Temple and Schur bounds for Cu₄ as a cubane

All 4 sites are Cu²⁺ (s = 1/2). H = Σ J Sᵢ·Sⱼ over 6 bonds (model values, cm⁻¹):
J = 22 on 1–4
J = 20 on 1–2, 1–3, 2–3, 3–4
J = 18 on 2–4
Bound E(S), the lowest energy of total spin S, and find the ground state's spin.

Bounds are rounded outwards (lower ones down, upper ones up), and the squared elements w and the terms of Schur's sum are rounded up. Errors and differences come from the printed numbers.

With S(…) summing spins, H is H₀ = 22 S₁·S₄ + 20 S(1,4)·S₃ + 20 S(1,3,4)·S₂ plus V = −2 S₂·S₄. If S(1,4) and S(1,3,4) have spins a and b, H₀ has Kambe's levels ε = a(a+1) + 10 S(S+1) − 31.5. Also −2 S₂·S₄ ≥ −2×(1/2)×(1/2) = −0.5.

By Weyl, a sector's nth level is at least its nth ε − 0.5; ρ is this bound for n = 2. Its first Kambe state has ⟨H⟩ = η ≥ E, where each bond of V adds J × projection factors × the dot product of the groups it joins. V's squared elements w to other states follow from 6j symbols, and only nonzero ones are listed. Temple gives E ≥ η − Σw/(ρ − η) if η < ρ. The Schur complement gives E ≥ L if L < ρ and Σ w/(ε − 0.5 − L) ≤ η − L.

S = 1, 3 multiplets: (a, b) = (0, 1/2) at ε = −11.5, (1, 1/2) at −9.5, (1, 3/2) at −9.5.
  η = −11.5 + 0 = −11.5, and ρ = −10.
  To (1, 1/2) at −9.5: w = 2²×1/48 < 0.08334
  To (1, 3/2) at −9.5: w = 2²×1/6 < 0.6667
  Temple: E ≥ −11.5 − 0.75004/1.5 ≥ −12.001.
  Schur: L = −11.896 works, as 0.08334/1.896 + 0.6667/1.896 ≤ 0.044 + 0.3517 = 0.3957 ≤ 0.396.

S = 0, 2 multiplets: (a, b) = (0, 1/2) at ε = −31.5, (1, 1/2) at −29.5.
  η = −31.5 + 0 = −31.5, and ρ = −30.
  To (1, 1/2) at −29.5: w = 2²×3/16 = 0.75
  Temple: E ≥ −31.5 − 0.75/1.5 ≥ −32.000.
  Schur: L = −31.896 works, as 0.75/1.896 ≤ 0.3956 ≤ 0.396.

Diagonalization certifies −11.7321 ≤ E(1) ≤ −11.7320. Errors from that upper end, relative to η − E ≈ −11.5 + 11.732 = 0.232, with Schur and Ritz keeping the lowest Kambe states exactly:
  Weyl: ≥ −12 (116%)
  Temple: ≥ −12.001 (116%)
  1 state: ≥ −11.896 (71%), ≤ −11.5 (100%)
Second-order perturbation theory, −11.5 − 0.08334/2 − 0.6667/2 ≈ −11.875, is too low by 62% of η − E.

For other spins Weyl gives E(2) ≥ 30 from (1, 3/2). So S = 0 is lowest, by between −11.7321 + 31.5 = 19.7679 and −11.732 + 31.896 = 20.164 cm⁻¹.